Density-matrix bounds for SbH₂ as its Sb–H bonds stretch, (5e, 5o)

The model geometry is C2v, with these bond lengths in Å: each Sb–H 1.72. Angle: H1–Sb–H2 90°. From there Sb–H1 and Sb–H2 are set to r = 1.5, 1.72, 2.1, 2.5, 2.9, 3.4 and 4.3 Å, the pieces moving rigidly. At each point H is the Coulomb Hamiltonian of 5 electrons in the 5 natural orbitals of a ²B₁ CASSCF/def2-TZVP (core potential on Sb) solution, with 10 inner orbitals (5 a₁, 1 a₂, 2 b₁, 2 b₂) kept full. This finite model is defined by its integrals in double precision, and its lower bounds say nothing about the continuum.

Orbitals at 1.72 Å (C2v labels; main atomic weights):
1 (a₁): σ(Sb–H); Sb 5p 52%, H 1s 46%
2 (b₂): σ(Sb–H); H 1s 56%, Sb 5p 42%
3 (b₁): Sb 5pπ
4 (b₂): σ*(Sb–H); Sb 5p 54%, H 1s 42%
5 (a₁): σ*(Sb–H); H 1s 47%, Sb 5p 37%

E(r) is H's lowest doublet eigenvalue, in millihartree (mEh) from −240.398 hartree. The correlation energy will mean its depth below Φ, the high-spin determinant of these orbitals with most weight in that state. How do the lower bounds hold up along this path, and what do they prove about its shape?

Energy bounds are rounded outwards (lower ones down, upper ones up). The gaps and percentages that follow come from the printed numbers, and are rounded up where marked ≤.

⟨H⟩ is linear in the one- and two-electron density matrices (the moments), so its minimum under conditions that every state obeys is a lower bound, here certified in interval arithmetic. The minimizing moments are called the optimum. With annihilators a, occupations n = a†a and their total N, ⟨B†B⟩ ≥ 0 for any linear combination B of monomials aa (D), a†a† (Q) or a†a (G). For aaa (T1) or a†aa (T2), the three-electron terms cancel in ⟨B†B + BB†⟩ ≥ 0. With S_z = S = 1/2, the sum rules are ⟨X(N↑ − 3)⟩ = ⟨X(N↓ − 2)⟩ = ⟨XS₊⟩ = 0 for X = 1 or a†a.

Full CI gives the trial state Ψ (²B₁), which is numerically exact, so the gaps below are the lower bounds' own slack.
r | natural occupations | weight of Φ | correlation energy | E ≤
1.5 Å | 1.98 1.98 1.00 0.02 0.02 | 0.98 | 28.5 | 1.283
1.72 Å | 1.97 1.96 1.00 0.04 0.03 | 0.96 | 35.5 | −35.835
2.1 Å | 1.92 1.91 1.00 0.09 0.09 | 0.91 | 56.4 | 0.614
2.5 Å | 1.79 1.79 1.00 0.21 0.21 | 0.78 | 93.5 | 60.274
2.9 Å | 1.56 1.56 1.00 0.44 0.44 | 0.55 | 150 | 99.559
3.4 Å | 1.28 1.28 1.00 0.72 0.72 | 0.29 | 234 | 117.469
4.3 Å | 1.08 1.08 1.00 0.92 0.92 | 0.16 | 340 | 122.515
At 2.9 Å, 3.4 Å and 4.3 Å, Φ is a poor reference. It may lie well above the Hartree–Fock determinant, which would make the relative gaps there look smaller.

Lower bounds, with each gap as a share of the correlation energy:
r | DQ | DQG | DQG+T1 | DQG+T1+T2
1.5 Å | −11.79 (46%) | 0.570 (2.5%) | 1.273 (0.035%) | 1.282 (≤ 0.0036%)
1.72 Å | −45.92 (28%) | −36.346 (1.4%) | −35.847 (0.034%) | −35.836 (≤ 0.0029%)
2.1 Å | −19.25 (35%) | −0.327 (1.7%) | 0.561 (0.094%) | 0.610 (0.0071%)
2.5 Å | 23.7 (39%) | 58.288 (2.1%) | 60.021 (0.27%) | 60.248 (0.028%)
2.9 Å | 41.1 (39%) | 95.90 (2.4%) | 99.157 (0.27%) | 99.509 (0.033%)
3.4 Å | 18.3 (42%) | 115.20 (0.97%) | 117.384 (0.036%) | 117.451 (0.0077%)
4.3 Å | −5.8 (38%) | 122.234 (0.083%) | 122.512 (0.00088%) | 122.513 (≤ 0.00059%)
mean seconds | 0.05 | 0.08 | 0.1 | 0.5

Next is the DQG optimum, uncertified. An eigenvalue is the least value of a condition's mean square over B with coefficients of norm 1 (– if above −10⁻⁵).
r | DQG gap | largest difference from Ψ's occupations | T1 eigenvalue | T2 eigenvalue | gap closed by T1
1.5 Å | 0.713 | 0.0014 | −0.0025 | −0.0040 | 99%
1.72 Å | 0.511 | 0.0015 | −0.0022 | −0.0035 | 98%
2.1 Å | 0.941 | 0.0038 | −0.0062 | −0.010 | 94%
2.5 Å | 1.986 | 0.011 | −0.017 | −0.026 | 87%
2.9 Å | 3.659 | 0.0015 | −0.039 | −0.057 | 89%
3.4 Å | 2.269 | 0.029 | −0.051 | −0.082 | 96%
4.3 Å | 0.281 | 0.017 | −0.071 | −0.13 | 99%

At 1.72 Å, Ψ has the leading weights |22100⟩ 0.964, |11111⟩ 0.015, |20120⟩ 0.0067 (digits are occupations of that point's natural orbitals, in order). The DQG optimum violates T1, for example on orbitals 1, 2 [σ(Sb–H)] and 5 [σ*(Sb–H)]. Take B₁ = a₅↑a₂↓a₂↑ and B₂ = a₅↑a₁↓a₁↑ (braces are anticommutators).
rounded mean of | Ψ | DQG
{B₁†, B₁} = n₂↑n₂↓n₅↑ + (1−n₂↑)(1−n₂↓)(1−n₅↑) = 1 − n₂↑ − n₂↓ − n₅↑ + n₂↑n₂↓ + n₂↑n₅↑ + n₂↓n₅↑ | 0.0121 | 0.0151
{B₂†, B₂} = n₁↑n₁↓n₅↑ + (1−n₁↑)(1−n₁↓)(1−n₅↑) | 0.0068 | 0.0045
{B₁†, B₂} = [n₅↑ + (1−n₅↑)]a†₂↑a†₂↓a₁↓a₁↑ = a†₂↑a†₂↓a₁↓a₁↑ | 0.0084 | 0.0098
In the last column the cross term's size exceeds the Cauchy–Schwarz limit √(0.0151×0.0045) = 0.0082. For B = B₁ − 2B₂, ⟨B†B + BB†⟩ = 0.0151 + 4×0.0045 − 4×0.0098 = −0.0061, against 0.0057 in Ψ. Alone, this 2×2 block gives E ≥ −36.312, closing 6.7% of the gap.

That optimum also violates T2, for example on orbitals 1, 2 [σ(Sb–H)] and 4, 5 [σ*(Sb–H)]. Take B₁ = a†₄↓a₅↑a₂↓ and B₂ = a†₅↓a₅↑a₁↓.
rounded mean of | Ψ | DQG
{B₁†, B₁} = n₂↓(1−n₄↓)n₅↑ + (1−n₂↓)n₄↓(1−n₅↑) = n₄↓ − n₂↓n₄↓ + n₂↓n₅↑ − n₄↓n₅↑ | 0.0124 | 0.0152
{B₂†, B₂} = n₁↓n₅↑(1−n₅↓) + (1−n₁↓)(1−n₅↑)n₅↓ | 0.0076 | 0.0051
{B₁†, B₂} = −[n₅↑ + (1−n₅↑)]a†₂↓a†₅↓a₄↓a₁↓ = −a†₂↓a†₅↓a₄↓a₁↓ | −0.0090 | −0.0101
In the last column the cross term's size exceeds the Cauchy–Schwarz limit √(0.0152×0.0051) = 0.0088. For B = B₁ + 2B₂, ⟨B†B + BB†⟩ = 0.0152 + 4×0.0051 − 4×0.0101 = −0.0048, against 0.0068 in Ψ. Alone, this 2×2 block gives E ≥ −36.339, closing 1.4% of the gap.

At 2.9 Å, where the DQG gap is largest in mEh, Ψ has the leading weights |22100⟩ 0.550, |11111⟩ 0.132, |20120⟩ 0.065. The DQG optimum violates T1, for example on orbitals 1, 2 [σ(Sb–H)] and 4 [σ*(Sb–H)]. Take B₁ = a₄↑a₁↓a₁↑ and B₂ = a₄↑a₂↓a₂↑.
rounded mean of | Ψ | DQG
{B₁†, B₁} = n₁↑n₁↓n₄↑ + (1−n₁↑)(1−n₁↓)(1−n₄↑) = 1 − n₁↑ − n₁↓ − n₄↑ + n₁↑n₁↓ + n₁↑n₄↑ + n₁↓n₄↑ | 0.179 | 0.195
{B₂†, B₂} = n₂↑n₂↓n₄↑ + (1−n₂↑)(1−n₂↓)(1−n₄↑) | 0.021 | −0.005
{B₁†, B₂} = [n₄↑ + (1−n₄↑)]a†₁↑a†₁↓a₂↓a₂↑ = a†₁↑a†₁↓a₂↓a₂↑ | 0.053 | 0.063
The last column's −0.005 for B₂ is already impossible, and the cross term makes it worse. For B = B₁ − 2B₂, ⟨B†B + BB†⟩ = 0.195 − 4×0.005 − 4×0.063 = −0.077, against 0.051 in Ψ. Alone, this 2×2 block gives E ≥ 96.11, closing 5.7% of the gap.

That optimum also violates T2, for example on orbitals 1, 2 [σ(Sb–H)] and 4, 5 [σ*(Sb–H)]. Take B₁ = a†₁↑a₂↓a₂↑ and B₂ = a†₅↑a₄↑a₂↓.
rounded mean of | Ψ | DQG
{B₁†, B₁} = (1−n₁↑)n₂↑n₂↓ + n₁↑(1−n₂↑)(1−n₂↓) = n₁↑ − n₁↑n₂↑ − n₁↑n₂↓ + n₂↑n₂↓ | 0.172 | 0.176
{B₂†, B₂} = n₂↓n₄↑(1−n₅↑) + (1−n₂↓)(1−n₄↑)n₅↑ | 0.082 | 0.056
{B₁†, B₂} = −[n₂↓ + (1−n₂↓)]a†₂↑a†₅↑a₄↑a₁↑ = −a†₂↑a†₅↑a₄↑a₁↑ | −0.092 | −0.113
In the last column the cross term's size exceeds the Cauchy–Schwarz limit √(0.176×0.056) = 0.099. For B = B₁ + 2B₂, ⟨B†B + BB†⟩ = 0.176 + 4×0.056 − 4×0.113 = −0.052, against 0.132 in Ψ. Alone, this 2×2 block gives E ≥ 95.94, closing 1.1% of the gap.

At 4.3 Å, Ψ has the leading weights |11111⟩ 0.166, |22100⟩ 0.161, |20120⟩ 0.123. The DQG optimum violates T1, for example on orbitals 1, 2 [σ(Sb–H)] and 4, 5 [σ*(Sb–H)]. Take B₁ = a₅↓a₂↑a₁↑ and B₂ = a₄↑a₂↓a₂↑.
rounded mean of | Ψ | DQG
{B₁†, B₁} = n₁↑n₂↑n₅↓ + (1−n₁↑)(1−n₂↑)(1−n₅↓) = 1 − n₁↑ − n₂↑ − n₅↓ + n₁↑n₂↑ + n₁↑n₅↓ + n₂↑n₅↓ | 0.054 | 0.019
{B₂†, B₂} = n₂↑n₂↓n₄↑ + (1−n₂↑)(1−n₂↓)(1−n₄↑) | 0.000 | −0.004
{B₁†, B₂} = −[n₂↑ + (1−n₂↑)]a†₁↑a†₅↓a₄↑a₂↓ = −a†₁↑a†₅↓a₄↑a₂↓ | 0.001 | 0.061
The last column's −0.004 for B₂ is already impossible, and the cross term makes it worse. For B = B₁ − B₂, ⟨B†B + BB†⟩ = 0.019 − 0.004 − 2×0.061 = −0.107, against 0.052 in Ψ. Alone, this 2×2 block, the better of two tried, gives E ≥ 122.249, closing 5.3% of the gap.

One point's lower bound and another's upper bound enclose E(4.3 Å) − E(1.72 Å), which the trial energies put at 158.35.
conditions | at least | at most | width over that
DQG | 122.234 − (−35.835) = 158.069 | 122.515 − (−36.346) = 158.861 | 0.50%
DQG+T1 | 122.512 − (−35.835) = 158.347 | 122.515 − (−35.847) = 158.362 | 0.0095%
DQG+T1+T2 | 122.513 − (−35.835) = 158.348 | 122.515 − (−35.836) = 158.351 | 0.0019%
DQ proves that 1.72 Å is the lowest of these points in this orbital space.